Testing second-order perturbation theory for a sextic potential in three dimensions

A particle in three dimensions has H = −∇² + V with V = r⁶/20 − r⁴/2 + r² (ħ²/2m = 1). E₀ is its lowest energy. Let C be the energy through second order in P = r⁶/20 − r⁴/2. First order is too high and the second-order term is negative, which suggests E₀ ≥ C. Prove or refute this.

Bounds are rounded outwards (lower ones down, upper ones up), and in the proof C is rounded towards E₀. Gaps and percentages come from the rounded numbers as printed.

The ground state has no node, so work among radial states. Here ∇²ψ = ψ″ + 2ψ′/r, with weight r².

Without P the state is φ = e^(−r²/2), at energy 3. Averaging over the normalized φ², ⟨rⁿ⁺²⟩/⟨rⁿ⟩ = (n + 3)/2, so ⟨r²⟩ = 3/2, ⟨r⁴⟩ = 15/4, ⟨r⁶⟩ = 105/8, ⟨r⁸⟩ = 945/16, ⟨r¹⁰⟩ = 10395/32 and ⟨r¹²⟩ = 135135/64. Then the first order is ⟨r⁶/20 − r⁴/2⟩ = 21/32 − 15/8 = −39/32. The correction gφ solves −∇²g + 2rg′ = −r⁶/20 + r⁴/2 − 39/32, and matching powers gives g = −r⁶/240 + 13r⁴/320 + 13r²/64. The second order is
  ⟨g(P + 39/32)⟩ = ⟨−r¹²/4800 + 79r¹⁰/19200 − 13r⁸/1280 − 273r⁶/2560 + 507r⁴/10240 + 507r²/2048⟩ = −9009/20480 + 54747/40960 − 2457/4096 − 5733/4096 + 1521/8192 + 1521/4096 = −5589/10240
so C = 3 − 39/32 − 5589/10240 = 12651/10240 > 1.2354.

The state ψ = e^(−ar²/2) has ⟨rⁿ⁺²⟩/⟨rⁿ⟩ = (n + 3)/(2a), and kinetic energy 3a/2. So ⟨H⟩ = 3a/2 + 21/(32a³) − 15/(8a²) + 3/(2a), which has a minimum near a = 0.620, and a = 3/5 gives E₀ ≤ 9/10 + 875/288 − 125/24 + 5/2 = 1771/1440 < 1.2299. That is less than C, so the claim is false.

A valid lower bound. For real W(r), integrating ‖ψ′ + Wψ‖² by parts gives H = A†A + U, with A = d/dr + W and U = V + div W − W², where div W = W′ + 2W/r (it is enough to treat ψ that vanish near r = 0). As A†A ≥ 0, E₀ ≥ inf U, and a number lies under U if the difference can be written with no negative term. With W = kr³ + br + a, U = (1/20 − k²)r⁶ − (2bk + 1/2)r⁴ − 2akr³ + (−b² + 5k + 1)r² − 2abr + 3b − a² + 2a/r, and inf U is largest near a = 1.41, b = −1.25 and k = 0.202. For W = r³/5 − 13r/10 + 3/2,
  div W = r² − 39/10 + 3/r and W² = r⁶/25 − 13r⁴/25 + 3r³/5 + 169r²/100 − 39r/10 + 9/4
  U = r⁶/100 + r⁴/50 − 3r³/5 + 31r²/100 + 39r/10 − 123/20 + 3/r
  r(U − 9/20) = r⁷/100 + r⁵/50 − 3r⁴/5 + 31r³/100 + 39r²/10 − 33r/5 + 3 = (r − 1)²[r(r − 7/3)²(r²/100 + r/15 + 23/75) + (74/135)(r − 9/4)² + 23r/1350 + 9/400] + (1/16)(r − 9/5)² ≥ 0
so E₀ ≥ 9/20 = 0.45.

So 0.4500 ≤ E₀ ≤ 1.2299, a gap of 39% of the zero-point energy (2.02). Numerically (uncertified) E₀ ≈ 0.70962. On the same scale the lower bound misses it by 13%, and the upper by 26%. C ≈ 1.23545 lies above the numerical E₀ by 26% of that scale.